Exactly solvable pieces for the SU(3) Heisenberg model on the checkerboard lattice, J = (1/2, 1)

SU(3) spins, each with three colours, sit on the infinite checkerboard lattice (a square lattice with both diagonals in every other square). Its 2D cell has two sites (A1, A2), and A2(1,0) is A2 shifted by (1,0) cells. Each cell's six bonds form two symmetry classes:
class 1, J₁ = 1/2: A1–A2, A1–A2(1,0), A1–A2(0,1), A1–A2(1,1) (making a connected net)
class 2, J₂ = 1: A1–A1(0,1), A2–A2(1,0) (making chains)
H = Σ J Pᵢⱼ counts each bond once, and Pᵢⱼ swaps two sites' colours. Bound the ground-state energy per site, e.

Decimal bounds are rounded outwards (lower ones down, upper ones up). Gaps and percentages come from the printed numbers.

Let pₖ be the mean of ⟨P⟩ over class k. The classes have 2 and 1 bonds per site, so e = p₁ + p₂. An operator inequality on a small piece, averaged over its symmetry copies, constrains p₁ and p₂ in any state. Minimizing e under such constraints gives a lower bound. A piece's sites are numbered as listed. The sum C of all swaps within a set equals Σ (column − row) over the boxes of its Young diagram, which has at most three rows, and subsets' diagrams combine by the Littlewood–Richardson rule. Diagrams are given by row lengths, in the order of the C terms.

Single bonds allow −1 ≤ p₁, p₂ ≤ 1, so e ≥ −2, with the optimum p = (−1, −1).

Stars.
(a) On the four-arm star {A1, A2, A1(0,1), A1(0,−1), A2(1,0)}, P₁₂+P₁₃+P₁₄+P₁₅ = C(1…5) − C(2…5) has minimum −2, at [2,2,1] [2,2] (C = −2, 0) and [3,1,1] [3,1] (C = 0, 2), and next −1, at [4,1] [4] (C = 5, 6). Its bonds 1–2, 1–5 (class 1) and 1–3, 1–4 (class 2) give 2p₁ + 2p₂ ≥ −2, which the last optimum's −4 violates.
By (a), e = (1/2)(2p₁ + 2p₂) ≥ −1, now at p = (0, −1).

Simplices.
(b) On the tetrahedron {A1, A2, A1(0,−1), A2(1,0)}, P₁₂+P₁₃+P₁₄+P₂₃+P₂₄+P₃₄ = C(1…4) has minimum −2, at [2,1,1], and next 0, at [2,2]. Its bonds 1–2, 1–4, 2–3, 3–4 (class 1) and 1–3, 2–4 (class 2) give 4p₁ + 2p₂ ≥ −2, which the last optimum's −2 just meets.
They gain nothing, as p = (0, −1) still satisfies the one inequality kept for these pieces.

Complete multipartite pieces.
(c) On the square {A1, A2, A1(0,−1), A2(1,0)} (opposite corners first), P₁₃+P₁₄+P₂₃+P₂₄ = C(1…4) − C(3,4) − C(1,2) has minimum −2, at [2,1,1] [2] [1,1] (C = −2, 1, −1) and [2,2] [2] [2] (C = 0, 1, 1), up to swapping like groups of sites, and next 0, for example at [2,1,1] [1,1] [1,1] (C = −2, −1, −1). Its bonds 1–4, 2–3 (class 1) and 1–3, 2–4 (class 2) give 2p₁ + 2p₂ ≥ −2, which the last optimum's −2 just meets.
They gain nothing, as p = (0, −1) still satisfies both inequalities kept for these pieces. The other is 4p₁ ≥ −2, from equal weights on the square {A1, A1(1,0), A2(1,0), A2(1,1)} (opposite corners first).

Pieces with weighted inner bonds.
(d) On the 5-site piece {A1, A1(0,1), A2, A1(0,−1), A2(1,0)}, 3(P₁₂+P₁₃+P₁₄+P₁₅) + 2(P₃₄+P₃₅+P₄₅) = 3C(1…5) − 3C(2…5) + 2C(3…5) has minimum −6, at [2,2,1] [2,1,1] [1³] (C = −2, −2, −3), [2,2,1] [2,2] [2,1] (C = −2, 0, 0) and [3,1,1] [3,1] [2,1] (C = 0, 2, 0), and next 0. Its bonds 1–3, 1–5, 3–4, 4–5 (class 1) and 1–2, 1–4, 3–5 (class 2), counted with their weights, give 10p₁ + 8p₂ ≥ −6, which the last optimum's −8 violates.
By p₂ ≥ −1 and (d), e = (1/5)p₂ + (1/10)(10p₁ + 8p₂) ≥ −1/5 − 3/5 = −4/5, now at p = (1/5, −1).

Trial states give upper bounds.
A group of n sites, antisymmetrized in n colours, has P = −1 inside. Between groups of n and m sites with s colours in common, ⟨P⟩ = s/(nm).
Colour {A1, A1(0,−1)} with 1,2, {A2, A2(−1,0)} with 1,3, {A1(0,1), A1(0,2)} with 2,3, {A2(0,2), A2(−1,2)} with 1,2, {A1(0,3), A1(0,4)} with 1,3 and {A2(0,4), A2(−1,4)} with 2,3, and repeat by (3,−3) and (1,1). Then p₁ = 1/4 and p₂ = (6 × (−1) + 6 × 1/4)/12 = −3/8, so e ≤ −1/8 = −0.125.
Colour {A1, A1(0,1), A1(0,2)} with 1,2,3 and {A2, A2(1,0), A2(−1,0)} with 1,2,3, and repeat by (1,1) and (1,−2). Then p₁ = 1/3 and p₂ = (4 × (−1) + 2 × 1/3)/6 = −5/9, so e ≤ −2/9 < −0.2222.
Random colours have e = 2/3, and the second state gains 8/9 on that.

Each row keeps the pieces above it, except in the last column. Gaps run from the exact fractions above to the −2/9 of the second state, relative to that gain.
pieces added | inequalities kept for these pieces (the strongest for each left side) | e ≥ | gap | e ≥ from these and single bonds
single bonds | 4 | −2.0000 | 200% | −2.0000
stars | 6 | −1.0000 | 88% | −1.0000
simplices | 1 | −1.0000 | 88% | −1.0000
complete multipartite pieces | 2 | −1.0000 | 88% | −1.0000
pieces with weighted inner bonds | 28 | −0.8000 | 65% | −0.8000
The last column also rests on:
  for simplices, e = (1/2)p₂ + (1/4)(4p₁ + 2p₂) ≥ −1/2 − 1/2 = −1
  for complete multipartite pieces, e = (1/2)(2p₁ + 2p₂) ≥ −1
Of the inequalities kept in all rows together, 32 aren't printed above, as no bound in the table needs them.

So −0.8000 ≤ e ≤ −0.2222. The second state leaves slack 4/9 in p₂ ≥ −1 and 44/9 in (d). Multiplied by 1/5 and 1/10, that is 15% and 85% of the gap of 26/45. With e ≤ −2/9, single bonds and the lettered inequalities force −0.778 ≤ p₁ ≤ 0.778; p₂ ≤ 0.556.

Varying J₁ alone also uses:
  4p₁ ≥ −2, from equal weights on the four-arm star {A1, A2, A2(1,0), A2(0,1), A2(1,1)}
  16p₁ + 8p₂ ≥ −6, from weights 3 (1–2, 1–3, 1–4, 1–5, 1–6, 1–7) and 1 (2–3, 2–4, 3–4, 5–6, 5–7, 6–7) on the 7-site piece {A1, A2, A1(0,−1), A2(1,0), A1(0,1), A2(0,1), A2(1,1)}
The bound is then a broken line:
J₁ | optimal p | e ≥
0 to 5/8 | (1/5, −1) | −1 + (2/5)J₁
5/8 to 1 | (0, −3/4) | −3/4
1 to 2 | (−1/2, 1/4) | 1/4 − J₁